Weighted clusters for the spin-1/2 Heisenberg model on a bond-depleted simple cubic lattice, J = (0.2, 1, 1)

Spins 1/2 sit on an infinite simple cubic lattice with 1/9 of its bonds removed. Its 3D cell has three sites (A1, A2, B), and A1(1,0,0) is A1 shifted by (1,0,0) cells. Each cell's eight bonds form three symmetry classes:
class 1, J₁ = 0.2: A1–A1(1,0,0), A2–A2(1,0,0) (making chains)
class 2, J₂ = 1: A1–B, A1–B(0,−1,0), A2–B(0,0,1), A2–B(0,1,1) (making one-dimensional strands)
class 3, J₃ = 1: A1–A2, A1–A2(0,−1,0) (making chains)
H = Σ J Sᵢ·Sⱼ counts each bond once, with ħ = 1. Bound the ground-state energy per site, e.

Bounds are rounded outwards (lower ones down, upper ones up). Unless stated otherwise, gaps and percentages come from the printed numbers.

Let c₁, c₂, c₃ be the means of ⟨S·S⟩ over each class. Then e = (2/15)c₁ + (4/3)c₂ + (2/3)c₃. Adding angular momenta shows 4c₂ ≥ −3/2 on a four-arm star (B, A1, A1(0,1,0), A2(0,0,−1), A2(0,−1,−1)), 2c₂ + 2c₃ ≥ −3/2 on a four-arm star (A1, A2, B, A2(0,−1,0), B(0,−1,0)) and 2c₁ + 2c₂ + 2c₃ ≥ −2 on a six-arm star (A1, A2, B, A1(1,0,0), A1(−1,0,0), A2(0,−1,0), B(0,−1,0)). Multiplying by 1/6, 4/15 and 1/15 and summing gives e ≥ −0.7834.

Any state bounds e from above. These repeat a unit along the given cell vectors, perhaps with commuting or disjoint gates on top, so that interval arithmetic can evaluate them on the infinite lattice.
optimized unit | repeated by | e ≤
six unentangled spins | (2,0,0) (1,0,−1) (0,1,0) | −0.5333
six spins with 16 commuting gates exp(−iθSᶻSᶻ), one a bond, in local axes | (2,0,0) (1,0,−1) (0,1,0) | −0.6659
two 12-site clusters | (2,1,0) (1,−1,1) (1,−2,−1) | −0.6408
one 12-site cluster joined by three 4-site gates | (2,0,0) (1,0,−1) (0,2,0) | −0.6818

For Anderson's cluster bound, spread one cell's total couplings, 0.4 for c₁, 4 for c₂ and 2 for c₃, over the matching terms in a cluster, to make an operator W. Averaged over its symmetry copies, ⟨W⟩ = 3e in the ground state, so e ≥ λ/3 for its lowest eigenvalue λ. The weights can be tuned, and other terms added with weights that cancel over equivalent places, since neither changes that average. These are six of 50 clusters tried with tuned weights, each the best trade-off of bound and simplicity in its size range, except V, picked as a weaker contrast:
I, A1 with five of its six neighbours and one further site: A1, A1(−1,0,0), A2, A2(0,−1,0), B, B(0,−1,0), A2(0,−1,−1)
II, a class-2 bond with seven of its eight neighbours: A1, B, A2(0,−1,−1), B(0,−1,0), A2, A1(1,0,0), A1(−1,0,0), A2(0,0,−1), A2(0,−1,0)
III, a class-2 bond with its eight neighbours and one further site: A1, B, A1(0,1,0), A2, A2(0,−1,−1), B(0,−1,0), A2(0,−1,0), A2(0,0,−1), A1(0,0,−1), A1(1,0,0), A1(−1,0,0)
IV, a class-2 bond with its eight neighbours and three further sites: A1, B, A1(0,1,0), A2, A2(0,−1,−1), B(0,−1,0), A2(0,−1,0), A2(0,0,−1), A1(0,−1,0), A1(1,0,0), A1(−1,0,0), A1(0,0,−1), B(0,1,0)
V, B with its four neighbours and eight further sites: B, A1, A1(0,1,0), A2(0,0,−1), A2(0,−1,−1), A2, A1(0,0,−1), B(0,1,0), B(0,−1,0), A2(1,0,0), A2(−1,0,0), A1(1,0,−1), A1(−1,0,−1)
VI, a class-2 square with its twelve neighbours: A1, B, A2(0,−1,−1), B(0,−1,0), A1(0,1,0), A1(0,−1,0), A2(0,0,−1), A2(0,−2,−1), A2, A1(0,0,−1), A2(0,−1,0), A1(0,−1,−1), A1(1,0,0), A1(−1,0,0), A2(1,−1,−1), A2(−1,−1,−1)

The table has certified lower bounds on e, with the number of free weights in brackets. The gap is from a row's best bound to the best trial state's energy, relative to that energy's magnitude, 0.6818.
cluster | sites | bonds by class | equal weights | tuned weights | added pair terms | added four-site terms | gap | seconds
I | 7 | 1+4+2 | −0.8324 | −0.7945 (1) | none free | none free | 17% | <0.1
II | 9 | 2+5+2 | −0.8456 | −0.7810 (5) | −0.7773 (12) | −0.7773 (73) | 14% | 1
III | 11 | 2+6+5 | −0.8082 | −0.7597 (9) | −0.7457 (24) | not run | 9.4% | 1
IV | 13 | 2+9+6 | −0.7997 | −0.7521 (13) | −0.7352 (39) | not run | 7.8% | 14
V | 13 | 4+8+4 | −0.8196 | −0.8011 (1) | −0.7999 (2) | none free | 17% | 0.7
VI | 16 | 4+8+8 | −0.7801 | −0.7404 (2) | −0.7328 (6) | not run | 7.5% | 11
On VI, tuned weights close 40% of the gap from −0.7801 and added pair terms 7.7%. The 11 sites of III beat the 13 of V by 0.0542.

Number the sites of VI from 1 to 16. Each row's terms share its weight evenly.
for | terms | equal weight | mean in a ground state of that W | tuned weight
c₁ | 1–13, 1–14, 3–15, 3–16 | 0.4 | −0.186 | 0.4
c₂ | 1–2, 1–4, 2–3, 3–4 | 2 | −0.331 | 2.9
c₂ | 2–5, 2–7, 4–6, 4–8 | 2 | −0.369 | 1.1
c₃ | 1–9, 1–11, 3–10, 3–12 | 1 | −0.329 | 1.8
c₃ | 5–9, 6–11, 7–10, 8–12 | 1 | −0.536 | 0.2
Equal weights let c₃ be −0.536 on 5–9 but −0.329 on the equivalent 1–9. Tuning gives these two terms the weights 0.050 and 0.45, and both means become −0.364 in a mixture of the tuned W's lowest states. For total Sᶻ = 0, 1, 2, 3, 4, W's lowest levels are −2.2214, −2.2214, −2.2214, −2.1584, −2.0521, and no other sector goes below the least of them. With these rounded weights, interval Cholesky factorization proves W ≥ −2.2215, so e ≥ −0.7405. The table's −0.7404 comes from a separate certificate, with the weights tuned to seven decimals.

That optimum still tells apart operators that the lattice makes equivalent. Added terms equalize the sets (a), (b) and (c) in turn.
set | added terms | mean just before its turn | weight
(a) | S·S on 1–3 | 0.203 | −0.414
(a) | S·S on 5–7, 6–8 | 0.246 | 0.368
(a) | S·S on 13–15, 14–16 | 0.249 | 0.046
(b) | S·S on 1–5, 1–6, 3–7, 3–8 | 0.229 | −0.436
(b) | S·S on 9–11, 10–12 | 0.247 | 0.436
(c) | S·S on 1–10, 1–12, 3–9, 3–11 | −0.215 | 0.068
(c) | S·S on 5–10, 6–12, 7–9, 8–11 | −0.256 | −0.068
The five earlier weights are now 0.4, 2.892, 1.108, 2.005, −0.005. With this rounding, W ≥ −2.1982, so e ≥ −0.7328, a gain of 0.0077. With unrounded weights, the three steps bring 66%, 28% and 6% of the gain.

So −0.7328 ≤ e ≤ −0.6818, which is 0.1485 to 0.1995 below the unentangled state's −0.5333. Quantum Monte Carlo on 960 sites at temperature 1/40 gives an uncertified −0.6895 ± 0.0001, 85% of the way from the lower bound to the upper.
uncertified mean | optimum of cluster VI | best trial state | difference × coefficient in e
c₁ | −0.1867 | −0.1668 | 0.0027
c₂ | −0.3530 | −0.3318 | 0.0283
c₃ | −0.3558 | −0.3257 | 0.0201
The last column adds up to 0.0511, which differs from cluster VI's gap of 0.0510 owing to rounding.

Retuning cluster IV, without added terms, at other values of J₁ gives these bounds, beside its uncertified means:
J₁ | e ≥ | c₁ | c₂ | c₃
−0.4 | −0.7821 | 0.21 | −0.36 | −0.37
−0.2 | −0.7556 | 0.19 | −0.36 | −0.37
0 | −0.7338 | 0.00 | −0.36 | −0.38
0.4 | −0.7809 | −0.24 | −0.36 | −0.35
0.6 | −0.8156 | −0.28 | −0.36 | −0.34
1 | −0.8958 | −0.32 | −0.36 | −0.31
Used as a trial state at another J₁, the original ground state has energy e + ((2/3)c₁)(J₁ − 0.2), which can't be below that row's bound. Since e ≤ −0.6818, J₁ = 1 gives c₁ ≥ (−0.8958 + 0.6818)/(8/15) ≥ −0.402.